A stack of two layers of electrons

Fermions with the Coulomb interaction fill parallel planes, each with density 1/(πr_s²) and a neutralizing background in that plane, with no tunnelling. In Hartree units, we bound the ground-state energy per particle, ε, for d = 4, 10 and 20.

Layer | Height z | Charge | r_s | Flavours | Principal masses
1 | 0 | −1 | 15 | 2 | 0.5
2 | d | −1 | 15 | 6 | 1, 2

Bounds on ε are rounded outwards (lower ones down, upper ones up). Gaps and the trial's gain come from the printed numbers.

A layer with ν flavours has kinetic energy at least t = 1/(ν m r_s²), and its Fermi sea has the exchange energy −8/(3π√ν r_s), with m the masses' geometric mean and exchange reduced by the ellipse. From above, each layer is independently a sea, a polarized sea or a crystal (a polarized determinant of Gaussians on a triangular lattice). Let x be its share of the particles.

Layer | Share x | t | Exchange | Best state | Kinetic | Potential
1 | 1/2 | 0.004444 | −0.0400 | crystal | 0.01276 | −0.06289
2 | 1/2 | 0.000524 | −0.0229 | crystal | 0.00789 | −0.06753
So Σxt = 0.002484 and ε ≤ −0.0548.

From below (Onsager, Lieb–Narnhofer), smear each charge of layer i, and its background, over a ball of radius Rᵢ, and let zᵢⱼ be the layers' distances. By Newton's theorem that can only lower repulsion. The smeared energy is positive, once the self-energies 3x/(5R) are added. A sheet's potential is −2πn|z|, so unsmearing the backgrounds costs xᵢ⟨|zᵢⱼ + h − h′| − zᵢⱼ⟩/r_s,j² for each ordered pair of layers, h and h′ being heights in their balls. Within a layer that's 18xR/(35r_s²). For hollow shells 3/5 and 18/35 become 1/2 and 2/3.

d = 4 | 1 | 2
R | 11.8 | 11.8
R/r_s | 0.79 | 0.79
self-energy | 0.025424 | 0.025424
own background | 0.013486 | 0.013486
The overlap 1–2 (11.8 + 11.8 > 4) costs 0.012732. So ε ≥ 0.002484 − 0.050848 − 0.026972 − 0.012732, which certifies −0.0881.

d = 10 | 1 | 2
R | 13.2 | 13.2
R/r_s | 0.88 | 0.88
self-energy | 0.022727 | 0.022727
own background | 0.015086 | 0.015086
The overlap 1–2 (13.2 + 13.2 > 10) costs 0.004055. So ε ≥ 0.002484 − 0.045454 − 0.030172 − 0.004055, which certifies −0.0772.

d = 20 | 1 | 2
R | 15.5 | 15.5
R/r_s | 1.0 | 1.0
self-energy | 0.019355 | 0.019355
own background | 0.017714 | 0.017714
The overlap 1–2 (15.5 + 15.5 > 20) costs 0.000361. So ε ≥ 0.002484 − 0.038710 − 0.035428 − 0.000361, which certifies −0.0721.

ε ≥ | d = 4 | d = 10 | d = 20
equal shells | −0.0922 (R = 9.5) | −0.0808 (R = 10.5) | −0.0749 (R = 12.4)
unequal shells | −0.0922 | −0.0808 | −0.0749
unequal balls | −0.0881 | −0.0772 | −0.0721
best gap/0.0573, the trial's gain over Σxt | 58% | 39% | 30%